Barta's bound for the Heisenberg model on a 16-site fragment of the square lattice

For 16 spins 1/2, H = Σ Sᵢ·Sⱼ over 22 bonds: the path 5–6–…–9, the path 10–11–…–14, 1–2, 1–3, 2–4, 3–4, 3–7, 4–8, 5–10, 6–11, 7–12, 8–13, 9–14, 12–15, 13–16, 15–16. Bound the lowest energy E with total Sᶻ = 0, and the step from E to the lowest energy with Sᶻ = 1.

Bounds are rounded outwards (lower ones down, upper ones up) unless marked “about”. Errors and the step's range come from the printed bounds.

Rotating the sublattice {1,4,5,7,9,11,13,15} by π about z (Marshall) makes every exchange element −1/2, so E ≥ min Hψ/ψ for any ψ > 0 on the 12,870 configurations with 8 spins down. By Lieb–Mattis the ground state has spin (8 − 8)/2 = 0, so E is its energy. If a counts antiparallel bonds, ψ = 1 has Hψ/ψ = 5.5 − a. As a is at most 22 and averages 22×2×8×8/(16×15) = 176/15, −16.5 ≤ E ≤ −6.233.

Take ψ = tᵃ with t = 1.28. Exchanging an antiparallel bond's spins adds −½t^(the change in a) to the diagonal energy. The worst configuration at each a:
a | configurations | down spins of the worst | Hψ/ψ
22 | 2 | {1,4,5,7,9,11,13,15} | −5.5 − ½(4t⁻² + 4t⁻³ + 6t⁻⁴ + 4t⁻⁵ + 4t⁻⁶) ≥ −9.829
20 | 12 | {1,4,6,7,9,10,13,15} | −4.5 − ½(1 + 2t⁻¹ + 6t⁻² + 3t⁻³ + 6t⁻⁴ + t⁻⁵ + t⁻⁶) ≥ −9.705
19 | 8 | {1,4,5,7,9,10,13,15} | −4 − ½(t³ + t + 4t⁻² + 3t⁻³ + 6t⁻⁴ + 2t⁻⁵ + 2t⁻⁶) ≥ −9.261
18 | 86 | {1,4,5,7,8,11,14,15} | −3.5 − ½(t² + 3 + t⁻¹ + 6t⁻² + 6t⁻³ + t⁻⁴) ≥ −9.658
17 | 132 | {1,3,4,5,9,11,13,15} | −3 − ½(t⁵ + 1 + 3t⁻¹ + 6t⁻² + 2t⁻³ + 4t⁻⁴) ≥ −9.443
16 | 420 | {1,4,5,8,9,11,13,15} | −2.5 − ½(t⁶ + 2 + 3t⁻¹ + 8t⁻² + 2t⁻³) ≥ −9.790
15 | 672 | {1,6…10,13,15} | −2 − ½(t⁵ + t + 4 + 3t⁻¹ + 6t⁻²) ≥ −9.361
14 | 1250 | {1,4,5,8,9,11,12,15} | −1.5 − ½(6t² + 2 + 4t⁻¹ + 2t⁻²) ≥ −9.589
13 | 1908 | {1,4,5,8,9,10,13,15} | −1 − ½(t⁶ + 2t³ + 4 + 2t⁻¹ + 4t⁻²) ≥ −9.299
12 | 2378 | {2,4,6…10,15} | −0.5 − ½(t⁶ + 4t² + t + 3 + 2t⁻¹ + t⁻²) ≥ −9.203
11 | 2368 | {3,4,6…10,15} | −½(t⁶ + t⁴ + 2t³ + t² + 3 + 2t⁻¹ + t⁻²) ≥ −9.044
10 | 1710 | {2,4…9,15} | 0.5 − ½(t⁶ + t⁴ + 5t² + t + 2) ≥ −8.778
9 | 1036 | {3…9,15} | 1 − ½(t⁶ + 2t⁴ + 2t³ + 2t² + 2) ≥ −8.619
8 | 582 | {3,4,6…11} | 1.5 − ½(t⁶ + t⁴ + 3t³ + t² + t + 1) ≥ −7.147
7 | 200 | {3…10} | 2 − ½(2t⁶ + 2t³ + 2t² + t) ≥ −6.774
6 | 88 | {1,2,5,6,9,10,11,14} | 2.5 − ½(2t⁵ + 2t⁴ + 2t³) ≥ −5.718
5 | 12 | {1,2,3,4,6,7,8,9} | 3 − ½(2t⁶ + 2t² + t) ≥ −3.677
4 | 6 | {1…6,10,11} | 3.5 − ½(2t⁵ + 2t³) ≥ −2.034
So E ≥ −9.829. Raising t worsens the row a = 16, and lowering it a = 22. Numerically, those values of a hold 16% and 8.5% of the true state's weight.

For comparison, H is the sum of the stars of 2, 3 and 4 bonds around {1,4,5,7,9,11,13,15}, with the minima −(2 + 2)/4, −(3 + 2)/4 and −(4 + 2)/4, so E ≥ −4×1 − 2×1.25 − 2×1.5 = −9.5.

The eigenvector certifies −8.77911 ≤ E ≤ −8.77910. Barta's and Rayleigh's bounds, each optimized, with parameters counted after symmetry and errors relative to that upper end:
  tᵃ (1 parameter): −9.801 (12%) and −8.200 (6.6%)
  a factor per bond (11 parameters, 0.1 s): −9.431 (7.4%) and −8.420 (4.1%)
  + pairs at distance 2 (28 parameters, 0.4 s): −9.198 (4.8%) and −8.716 (0.72%)
  + all pairs (55 parameters, 2 s): −9.051 (3.1%) and −8.761 (0.21%)
Rayleigh's best t is about 1.448, and at its unrounded value Barta's bound is about −14.2.

With 7 spins down, such functions give [−8.613, −8.208]. So by them alone the singlet–triplet gap lies between −8.613 + 8.761 = 0.148 and −8.208 + 9.051 = 0.843. That sector's eigenvector certifies [−8.24060, −8.24059], and the two eigenvectors narrow the difference to [0.5385, 0.53852].